Closed-form bounds for an acyclic C₁₂H₁₄ hydrocarbon in the Hubbard model

The molecule is C₁₂H₁₄, with the SMILES C=CC=CC(C=CC=C)=CC=C. Its 12 carbons, numbered in that order, have one π orbital each, and the 11 bonds are 1–2–…–9, 10–11–12 and 5–10. The Hamiltonian is H = −t Σ hᵢⱼ + U Σ nᵢ↑nᵢ↓, where hᵢⱼ = Σσ (c†ᵢσ cⱼσ + h.c.) hops along a bond. Here t = 1 and U = 4, so energies are in units of t.

We bracket E₀, the lowest energy of this finite lattice model with 12 π electrons, from the bond graph and its spectrum. Working figures are rounded, while bounds come from interval arithmetic.

Bounds are rounded outwards (lower ones down, upper ones up), and working figures to the nearest. Gaps and percentages come from the printed bounds.

The graph is bipartite, with the six atoms 1, 3, 5, 7, 9 and 11 on one sublattice and six on the other, so by Lieb's theorem the ground state has spin 0. Its adjacency matrix A has no zero eigenvalues, and the eigenvalues are ±x, where y = x² solves y⁶ − 11y⁵ + 44y⁴ − 79y³ + 62y² − 17y + 1 = 0. So x = 2.0928, 1.6180, 1.5137, 1.1176, 0.6180 and 0.2825. Dropping the repulsion gives E₀ ≥ −2Σx ≥ −14.486.

Langer and Mattis's bound splits H − 12 by spin, into two copies of Tσ + Σsᵢ(nᵢσ − ½), where Tσ is one spin's hopping and sᵢ = 2nᵢ,−σ − 1 = ±1 is conserved. With s the diagonal matrix of those signs, each is at least −½tr√(A² + 1 − (As + sA)). Changing sign on one sublattice reverses only the last term, so by concavity it can be dropped:
E₀ ≥ 12 − tr√(A² + 1) ≈ 12 − 2(2.3194 + 1.9021 + 1.8142 + 1.4997 + 1.1756 + 1.0391) = −7.5002, and the certified bound is E₀ ≥ −7.501.

Counting closed walks avoids the eigenvalues. From tr A² = 22, Jensen's inequality gives E₀ ≥ 12 − 12√(11/6 + 1) ≥ −8.200. The graph has 11 bonds, 11 two-bond paths, 11 three-bond paths and one three-armed star, so tr A⁴ = 2×11 + 4×11 = 66 and tr A⁶ = 2×11 + 12×11 + 6×11 + 12×1 = 232. The Gauss rule with these moments of y = x² has nodes at the roots of 77y² − 333y + 187, 0.6633 and 3.6614, with weights 7.3169 and 4.6831. It can only overestimate √(y + 1), whose fourth derivative is negative, so E₀ ≥ −7.548, which recovers 93% of the 0.699 that Jensen lost.

For upper bounds, let the two spins fill the negative levels of −A with opposite staggered potentials ±Δ. At Δ = 1.6, with ω = √(x² + Δ²), each eigenvalue ±x contributes −x²/ω to the hopping energy and Δ/ω to the total staggered moment.

x | eigenvalues | ω | x²/ω | Δ/ω
2.0928 | 2 | 2.634 | 1.663 | 0.607
1.6180 | 2 | 2.276 | 1.150 | 0.703
1.5137 | 2 | 2.203 | 1.040 | 0.726
1.1176 | 2 | 1.952 | 0.640 | 0.820
0.6180 | 2 | 1.715 | 0.223 | 0.933
0.2825 | 2 | 1.625 | 0.049 | 0.985

The hopping energy is −9.530, and the moment per atom is m = 0.7957. Each atom's double occupancy is (1 − mᵢ²)/4, and uneven moments only lower the total, so this spin-density wave's repulsion is at most 12(1 − m²) ≈ 4.402, and E₀ ≤ −5.128. A self-consistent unrestricted determinant reaches −5.160, with |n↑ − n↓| = 0.88 (1, 9, 12), 0.78 (4, 6, 10), 0.77 (3, 7), 0.76 (2, 8, 11) and 0.68 (5) on the atoms in brackets.

A product of singlets puts the two-electron ground state on 1–2, 3–4, 5–10, 6–7, 8–9 and 11–12 (2 − √8 = −0.8284 each). The other five bonds average to zero, so E₀ ≤ −4.970.

With the unrestricted determinant, −7.501 ≤ E₀ ≤ −5.160, a gap of 45% of that state's binding energy from separate atoms. Redoing the closed-form constructions at other U, with Δ retuned (to 0, the free determinant, for U ≤ 1), gives:

U | E₀ ≥ | ≤ spin-density wave | ≤ product of singlets | gap to the best of these
0.5 | −13.105 | −12.985 | −10.593 | 0.92%
1 | −11.937 | −11.485 | −9.369 | 3.9%
2 | −10.066 | −8.592 | −7.416 | 17%
8 | −4.760 | −2.700 | −2.832 | 68%
16 | −2.634 | −1.368 | −1.477 | 78%